9 repelling beads joined by 11 springs

Classical beads a to i move in three dimensions. Each of the springs ab, ah, ai, bc, bd, bf, de, ef, ei, fg, fh has the energy r²/2, and each of the 36 pairs of beads adds 1/r, r being their distance. Springs can cross. Enclose the lowest energy E₀.

Bounds are rounded outwards (lower ones down, upper ones up), the best c down, and energies in other dimensions up. Gaps come from the printed bounds.

For any w > 0, 1/r ≥ m(w) − wr²/2 with m = (3/2)w^(1/3), and equality at w = 1/r³. Giving each pair a weight w leaves Σ m(w) plus a quadratic form in the positions, with the matrix Ω = L − L(w), where L is the springs' graph Laplacian and L(w) that of the weights. So Ω ⪰ 0 proves E₀ ≥ Σ m(w).

Equal weights. The degrees are 3, 4, 1, 2, 3, 4, 1, 2, 2, and det(λ − L) = λ(λ⁴ − 11λ³ + 37λ² − 45λ + 17)(λ⁴ − 11λ³ + 41λ² − 59λ + 27). Its lowest nonzero root, 0.7125, must cover the eigenvalue 9w of L(w), so w = 0.07916 (rounded down) and E₀ ≥ 23.18.

Paths. There are 11, 17, 8 pairs at graph distances D = 1, 2, 3. Try w = c/D³. By Cauchy–Schwarz a pair's r² is at most D times the sum of r² along a shortest path, so it loads each spring there by c/D², shared equally among such paths. The loads, divided by c, are
bf: 1 + 4/4 + (10/3)/9 = 2.3704
ab ef: 1 + 4/4 + (7/3)/9 = 2.2593
bc fg: 1 + 3/4 + 4/9 = 2.1944
bd fh: 1 + 3/4 + (5/3)/9 = 1.9352
ai ei: 1 + 3/4 + 1/9 = 1.8611
ah de: 1 + 2/4 + (4/3)/9 = 1.6481
Loads up to 1 keep Ω ⪰ 0, so c ≈ 0.4219. The unrounded c gives m ≈ 1.1250, 0.5625, 0.3750 and E₀ ≥ 24.93. Testing Ω directly allows c = 0.5416, for 27.10.

Free weights. E is convex in the Gram matrix of the beads, so its minimum in 8 dimensions is easy to find, and its unrounded distances give the best w, here rounded down.
pairs | D | r | w | m
ab ef | 1 | 1.413 | 0.354 | 1.0611
ah de | 1 | 1.197 | 0.582 | 1.2524
ai ei | 1 | 1.262 | 0.498 | 1.1890
bc fg | 1 | 1.354 | 0.402 | 1.1070
bd fh | 1 | 1.292 | 0.463 | 1.1604
bf | 1 | 1.441 | 0.333 | 1.0397
ac eg | 2 | 2.487 | 0.065 | 0.6031
ad eh | 2 | 2.138 | 0.102 | 0.7008
ae | 2 | 1.727 | 0.194 | 0.8683
af be | 2 | 1.681 | 0.21 | 0.8916
bg cf | 2 | 2.644 | 0.054 | 0.5670
bh df | 2 | 1.899 | 0.145 | 0.7880
bi fi | 2 | 2.117 | 0.105 | 0.7077
cd gh | 2 | 2.196 | 0.0944 | 0.6830
di hi | 2 | 2.051 | 0.115 | 0.7294
ag ce | 3 | 2.977 | 0.0379 | 0.5039
cg | 3 | 3.599 | 0.0214 | 0.4164
ch dg | 3 | 2.954 | 0.0387 | 0.5074
ci gi | 3 | 3.329 | 0.0271 | 0.4506
dh | 3 | 2.755 | 0.0478 | 0.5444
Ω has the diagonal 0.957, 1.934, 0.26, 0.412, 0.957, 1.934, 0.26, 0.412, 0.51, and exact elimination finds only the positive pivots 0.957, 1.50, 0.05, 0.108, 0.335, 0.07, 0.002, 0.003. So E₀ ≥ 28.673. Weights of 14 digits (<0.01 s) give 28.691839, and with the best of 150 descents in 3D,
28.691839 ≤ E₀ ≤ 28.691840.

Relative to the upper bound, the gap is 19% with equal weights, 13% with paths, 5.5% with the best c and under 0.0001% with free weights. The relaxed optimum spans 3 dimensions (numerically), with Σx² = 8.56, 6.69, 4.23 along its principal axes. The best energies found in 1D (37.3025) and in 2D (29.4313) obey the same bound.